An entropy bound for a polygonal well

(a) A particle in the plane has H = −∇² + N² (ħ²/2m = 1), where N = max[|−2y|, |2x − 2y|, |x + y|]. Enclose its lowest energy E₀.
(b) As in (a), with N = max[|2y − 2x|, |−4x − y|, |−2y|].
(c) As in (a), with N = max[|2y − 2x|, |−6x − y|, |−2y|].

Bounds are rounded outwards (lower ones down, upper ones up). Percentage gaps come from the rounded numbers as printed.

(a) Cut the polygon N ≤ 1 into triangles from the origin, which come in opposite pairs. Half of the polygon's sides are
  −2y = 1 from (−1/2, −1/2) to (0, −1/2): area 1/8, |∇N|² = 4
  2x − 2y = 1 from (0, −1/2) to (3/4, 1/4): area 3/16, |∇N|² = 8
  x + y = 1 from (3/4, 1/4) to (1/2, 1/2): area 1/8, |∇N|² = 2
So its area is A = 2(1/8 + 3/16 + 1/8) = 7/8, and |∇N|² has the mean μ = 2(1/2 + 3/2 + 1/4)/(7/8) = 36/7.

The logarithmic Sobolev inequality and Gibbs's principle give βE₀ ≥ 2 + ln(πβ/Z) for every β > 0, where Z = ∫exp(−βN²) = A/β. The best β makes the right side 2. The logarithmic Sobolev bound is E₀ ≥ 2√(π/A) = 2√(8π/7) = 4√14·√π/7 > 3.78.

A maximum exceeds an average, so N² ≥ (1/3)(−2y)² + (2/3)(2x − 2y)² = 8x²/3 − 16xy/3 + 4y². With that oscillator's matrix M, E₀ ≥ √(tr M + 2√det M) = √(20/3 + 2√(32/9)) = √(20/3 + 8√2/3) > 3.23, which is worse.

The state exp(−aN²/2) has the energy μa + 1/a. The best width of the trial state gives E₀ ≤ 2√μ = 2√(36/7) = 12√7/7 < 4.54.

So 3.78 ≤ E₀ ≤ 4.54, a gap of 17% of the upper bound. A grid gives about 4.06 (uncertified).

(b) Half of the polygon's sides are
  2y − 2x = 1 from (0, 1/2) to (−3/10, 1/5): area 3/40, |∇N|² = 8
  −4x − y = 1 from (−3/10, 1/5) to (−1/8, −1/2): area 7/80, |∇N|² = 17
  −2y = 1 from (−1/8, −1/2) to (0, −1/2): area 1/32, |∇N|² = 4
So its area is A = 2(3/40 + 7/80 + 1/32) = 31/80, and |∇N|² has the mean μ = 2(3/5 + 119/80 + 1/8)/(31/80) = 354/31.

The logarithmic Sobolev bound is E₀ ≥ 2√(π/A) = 2√(80π/31) = 8√155·√π/31 > 5.69.

A maximum exceeds an average, so N² ≥ (1/3)(2y − 2x)² + (2/3)(−4x − y)² = 12x² + 8xy/3 + 2y². With that oscillator's matrix M, E₀ ≥ √(tr M + 2√det M) = √(14 + 2√(200/9)) = √(14 + 20√2/3) > 4.84, which is worse.

The best width of the trial state gives E₀ ≤ 2√μ = 2√(354/31) = 2√10974/31 < 6.76.

So 5.69 ≤ E₀ ≤ 6.76, a gap of 16% of the upper bound. A grid gives about 6.05 (uncertified).

(c) Half of the polygon's sides are
  2y − 2x = 1 from (0, 1/2) to (−3/14, 2/7): area 3/56, |∇N|² = 8
  −6x − y = 1 from (−3/14, 2/7) to (−1/12, −1/2): area 11/168, |∇N|² = 37
  −2y = 1 from (−1/12, −1/2) to (0, −1/2): area 1/48, |∇N|² = 4
So its area is A = 2(3/56 + 11/168 + 1/48) = 47/168, and |∇N|² has the mean μ = 2(3/7 + 407/168 + 1/12)/(47/168) = 986/47.

The logarithmic Sobolev bound is E₀ ≥ 2√(π/A) = 2√(168π/47) = 4√1974·√π/47 > 6.70.

A maximum exceeds an average, so N² ≥ (1/5)(2y − 2x)² + (4/5)(−6x − y)² = 148x²/5 + 8xy + 8y²/5. With that oscillator's matrix M, E₀ ≥ √(tr M + 2√det M) = √(156/5 + 2√(784/25)) = 2√265/5 > 6.51, which is worse.

The best width of the trial state gives E₀ ≤ 2√μ = 2√(986/47) = 2√46342/47 < 9.17.

So 6.70 ≤ E₀ ≤ 9.17, a gap of 27% of the upper bound. A grid gives about 7.77 (uncertified).